A local energy with a node for a hindered plane rotor

(a) A plane rotor has H = −d²/dθ² + V with V = 2 cos θ + (1/4) cos 2θ + (1/2) cos 3θ, on 2π-periodic functions and in units of its rotational constant. E₀ < E₁ < … are its levels among states even in θ. Bound the excited level E₁.
(b) As in (a), with V = 2 cos θ + (1/2) cos 2θ + (1/2) cos 3θ.

Bounds are rounded outwards (lower ones down, upper ones up). Gaps and percentages come from the rounded numbers as printed.

(a) With c = cos θ ∈ [−1, 1], V = 2c³ + c²/2 + c/2 − 1/4.

Let ξ = P exp(−∫W dθ) have one node in 0 < θ < π. States that vanish at ξ's node form a subspace of codimension one, on which Barta's argument works on each side, so E₁ ≥ inf U with U = Hξ/ξ = V + W′ − W² + (2WP′ − P″)/P. W is chosen to cancel the pole, and primes mean d/dθ.

Take P = c + 2/3 and W = −(3/5) sin θ. Then
  2WP′ − P″ = −6c²/5 + c + 6/5 = (9/5 − 6c/5)(c + 2/3)
  V + W′ − W² = 2c³ + 43c²/50 − c/10 − 61/100
  U = 2c³ + 43c²/50 − 13c/10 + 119/100
  U − 7/8 = 2c³ + 43c²/50 − 13c/10 + 63/200 = (c − 1/3)²(2c + 329/150) + (77/1080 − 3c/50) ≥ 0
so E₁ ≥ 7/8 > 0.87.

Take P = c + 2/3 and W = (−c/4 − 23/30) sin θ. Then
  2WP′ − P″ = −c³/2 − 23c²/15 + 3c/2 + 23/15 = (−c²/2 − 6c/5 + 23/10)(c + 2/3)
  V + W′ − W² = c⁴/16 + 143c³/60 + 1891c²/3600 − 13c/20 − 529/900
  U = c⁴/16 + 143c³/60 + 91c²/3600 − 37c/20 + 1541/900
  U − 16/15 = (c − 1/2)²[(c + 1)(c/16 + 143/60) + 1039/14400] + (73/2304 − 43c/7200) ≥ 0
so E₁ ≥ 16/15 > 1.06.

Take P = c + 2/3 and W = (−2c²/5 − 3c/10 − 28/45) sin θ. Then
  2WP′ − P″ = −4c⁴/5 − 3c³/5 − 4c²/9 + 8c/5 + 56/45 = (−4c³/5 − c²/15 − 2c/5 + 28/15)(c + 2/3)
  V + W′ − W² = 4c⁶/25 + 6c⁵/25 + 77c⁴/180 + 14c³/15 − 487c²/1620 + 137c/450 − 2731/8100
  U = 4c⁶/25 + 6c⁵/25 + 77c⁴/180 + 2c³/15 − 119c²/324 − 43c/450 + 12389/8100
  U − 43/30 = (c + 5/6)²[(c − 1/2)²[(4/25)(c + 5/12)² + 47/126] + (169/3150)(c − 10/13)²] + (589/129600 − 2c/675) ≥ 0
so E₁ ≥ 43/30 > 1.43.

Upper bound. The eigenvalues of H on any two-dimensional subspace, its Ritz values, lie above E₀ and E₁ in turn. Take φ = 1 and the orthogonal χ = c. Matrix elements are taken as (g, Hh) = ∫(g′h′ + Vgh). Averaging over the normalized measure, ⟨cⁿ⁺²⟩/⟨cⁿ⟩ = (n + 1)/(n + 2) and odd moments vanish, so ⟨c²⟩ = 1/2 and ⟨c⁴⟩ = 3/8. Then
  (φ, Hφ) = ⟨2c³ + c²/2 + c/2 − 1/4⟩ = 1/4 − 1/4 = 0
  (φ, Hχ) = ⟨2c⁴ + c³/2 + c²/2 − c/4⟩ = 3/4 + 1/4 = 1
  (χ, Hχ) = ⟨2c⁵ + c⁴/2 + c³/2 − 5c²/4 + 1⟩ = 3/16 − 5/8 + 1 = 9/16
  ‖χ‖² = ⟨c²⟩ = 1/2
The Ritz values solve E(E − 9/8) = 2, so E₀ ≤ 9/16 − √((9/16)² + 2) = 9/16 − √593/16 < −0.95 and E₁ ≤ 9/16 + √((9/16)² + 2) = 9/16 + √593/16 < 2.09.

So 1.43 ≤ E₁ ≤ 2.09, a gap of 25% of the spacing E₁ − E₀ (2.61). Numerically (uncertified) E₁ ≈ 1.575. On the same scale the lower bounds 0.87, 1.06 and 1.43 miss it by 27%, 20% and 5.6%, and the upper by 20%.

(b) With c = cos θ ∈ [−1, 1], V = 2c³ + c² + c/2 − 1/2.

Take P = c + 2/3 and W = −(3/5) sin θ. Then
  2WP′ − P″ = −6c²/5 + c + 6/5 = (9/5 − 6c/5)(c + 2/3)
  V + W′ − W² = 2c³ + 34c²/25 − c/10 − 43/50
  U = 2c³ + 34c²/25 − 13c/10 + 47/50
  U − 29/40 = 2c³ + 34c²/25 − 13c/10 + 43/200 = 2(c − 3/10)²(c + 1) + (14/25)(c − 1/4)² ≥ 0
so E₁ ≥ 29/40 > 0.72.

Take P = c + 2/3 and W = (−c/3 − 37/45) sin θ. Then
  2WP′ − P″ = −2c³/3 − 74c²/45 + 5c/3 + 74/45 = (−2c²/3 − 6c/5 + 37/15)(c + 2/3)
  V + W′ − W² = c⁴/9 + 344c³/135 + 1819c²/2025 − 47c/54 − 3413/4050
  U = c⁴/9 + 344c³/135 + 469c²/2025 − 559c/270 + 6577/4050
  U − 11/12 = (c − 1/2)²[(c + 1)(c/9 + 344/135) + 3077/16200] + c²/8 + (47c/16200 + 59/2592) ≥ 0
so E₁ ≥ 11/12 > 0.91.

Upper bound. Take φ = 1 and the orthogonal χ = c. Averaging over the normalized measure, ⟨cⁿ⁺²⟩/⟨cⁿ⟩ = (n + 1)/(n + 2) and odd moments vanish, so ⟨c²⟩ = 1/2 and ⟨c⁴⟩ = 3/8. Then
  (φ, Hφ) = ⟨2c³ + c² + c/2 − 1/2⟩ = 1/2 − 1/2 = 0
  (φ, Hχ) = ⟨2c⁴ + c³ + c²/2 − c/2⟩ = 3/4 + 1/4 = 1
  (χ, Hχ) = ⟨2c⁵ + c⁴ + c³/2 − 3c²/2 + 1⟩ = 3/8 − 3/4 + 1 = 5/8
  ‖χ‖² = ⟨c²⟩ = 1/2
The Ritz values solve E(E − 5/4) = 2, so E₀ ≤ 5/8 − √((5/8)² + 2) = 5/8 − 3√17/8 < −0.92 and E₁ ≤ 5/8 + √((5/8)² + 2) = 5/8 + 3√17/8 < 2.18.

So 0.91 ≤ E₁ ≤ 2.18, a gap of 50% of the spacing E₁ − E₀ (2.52). Numerically (uncertified) E₁ ≈ 1.555. On the same scale the lower bounds 0.72 and 0.91 miss it by 33% and 26%, and the upper by 25%.